A conformal image of the disc, of degree 13 and with twofold symmetry

The region is the image of |z| < 1 under f = z + z³/4 + 3z⁵/20 + z⁷/14 + z⁹/36 + z¹¹/44 + z¹³/52. Bound the lowest eigenvalue λ of the continuum −∇² with a hard wall.

Bounds are rounded outwards (lower ones down, upper ones up). Gaps and percentages come from the printed bounds.

Here f′ = 1 + 3z²/4 + 3z⁴/4 + z⁶/2 + z⁸/4 + z¹⁰/4 + z¹²/4. As (1 − z²)f′ = 1 − z²/4 − z⁶/4 − z⁸/4 − z¹⁴/4 has a positive real part, f is close-to-convex and so one-to-one (Kaplan). Pulled back to the disc, with z = r exp(iθ), the problem is −∇²ψ = λ|f′|²ψ. The area is π(1 + 3/16 + 9/80 + 1/28 + 1/144 + 1/176 + 1/208) ≤ 1.35315π, so with j = 2.4048255…, Faber–Krahn gives λ ≥ j²/1.35315 ≥ 4.273. The trial state 1 − r² gives λ ≤ 1/(1/6 + 3/320 + 3/1120 + 1/2016 + 1/15840 + 1/27456 + 1/43680) ≤ 5.577. The torsion function solves −∇²w₁ = |f′|² term by term:

source | term of w₁ | ∫source×w₁/π
1 | (1 − r²)/4 | 0.1429002
9r⁴/16 | (1 − r⁶)/64 | 0.0140704
9r⁸/16 | 9(1 − r¹⁰)/1600 | 0.0057782
r¹²/4 | (1 − r¹⁴)/784 | 0.0013988
r¹⁶/16 | (1 − r¹⁸)/5184 | 0.0002201
r²⁰/16 | (1 − r²²)/7744 | 0.0001513
r²⁴/16 | (1 − r²⁶)/10816 | 0.0001105
3r²/2 × cos 2θ | (r² − r⁴)/8 × cos 2θ | 0.0112690
9r⁶/8 × cos 2θ | 3(r² − r⁸)/160 × cos 2θ | 0.0035409
3r¹⁰/4 × cos 2θ | 3(r² − r¹²)/560 × cos 2θ | 0.0013012
r¹⁴/4 × cos 2θ | (r² − r¹⁶)/1008 × cos 2θ | 0.0002752
r¹⁸/8 × cos 2θ | (r² − r²⁰)/3168 × cos 2θ | 0.0000951
r²²/8 × cos 2θ | (r² − r²⁴)/4576 × cos 2θ | 0.0000698
3r⁴/2 × cos 4θ | 3(r⁴ − r⁶)/40 × cos 4θ | 0.0026303
3r⁸/4 × cos 4θ | (r⁴ − r¹⁰)/112 × cos 4θ | 0.0007220
3r¹²/8 × cos 4θ | (r⁴ − r¹⁴)/480 × cos 4θ | 0.0002284
r¹⁶/4 × cos 4θ | (r⁴ − r¹⁸)/1232 × cos 4θ | 0.0001051
r²⁰/8 × cos 4θ | (r⁴ − r²²)/3744 × cos 4θ | 0.0000385
r⁶ × cos 6θ | (r⁶ − r⁸)/28 × cos 6θ | 0.0004685
3r¹⁰/8 × cos 6θ | (r⁶ − r¹²)/288 × cos 6θ | 0.0001114
3r¹⁴/8 × cos 6θ | 3(r⁶ − r¹⁶)/1760 × cos 6θ | 0.0000770
r¹⁸/4 × cos 6θ | (r⁶ − r²⁰)/1456 × cos 6θ | 0.0000377
r⁸/2 × cos 8θ | (r⁸ − r¹⁰)/72 × cos 8θ | 0.0000726
3r¹²/8 × cos 8θ | (r⁸ − r¹⁴)/352 × cos 8θ | 0.0000378
3r¹⁶/8 × cos 8θ | 3(r⁸ − r¹⁸)/2080 × cos 8θ | 0.0000278
r¹⁰/2 × cos 10θ | (r¹⁰ − r¹²)/88 × cos 10θ | 0.0000332
3r¹⁴/8 × cos 10θ | (r¹⁰ − r¹⁶)/416 × cos 10θ | 0.0000182
r¹²/2 × cos 12θ | (r¹² − r¹⁴)/104 × cos 12θ | 0.0000132

The last column adds up to m₁ ≤ 0.18581. The disc with the same torsional rigidity πm₁ has a lower level (Kohler-Jobin), so λ ≥ j²/√(8m₁) ≥ 4.7433. Iterate −∇²wₙ₊₁ = |f′|²wₙ exactly, with mₙ = ∫|f′|²wₙ/π and m₀ = area/π. Then wₙ has the energy m₂ₙ₋₁/m₂ₙ, an upper bound, and the variance m₂ₙ₋₂/m₂ₙ − (m₂ₙ₋₁/m₂ₙ)². From below, Payne–Rayner's (∫ψ)² ≥ (4π/λ)∫ψ² gives λ²ⁿ⁺¹ ≥ 4/m₂ₙ, and Temple can use λ₂ ≥ 8.54, twice Faber–Krahn's bound (Krahn–Szegő).

n | m₂ₙ₋₁ | m₂ₙ | variance | Payne–Rayner | Temple | upper | Temple's gap/upper | time so far
1 | 0.1858026 | 0.03393579 | 9.8968 | 4.9030 | 2.246 | 5.4752 | 59% | 9 ms
2 | 0.006423183 | 0.001225641 | 0.224 | 5.0435 | 5.172 | 5.2407 | 1.3% | 60 ms
3 | 0.0002344212 | 4.487054×10⁻⁵ | 0.0208 | 5.0951 | 5.2181 | 5.2244 | 0.12% | 0.2 s

The best mixtures of the first two, three and four iterates put λ in [5.189, 5.229], [5.22154, 5.22237] and [5.222311, 5.222315]. Against the last upper bound, Faber–Krahn is 18% too low, and Kohler-Jobin 9.2%.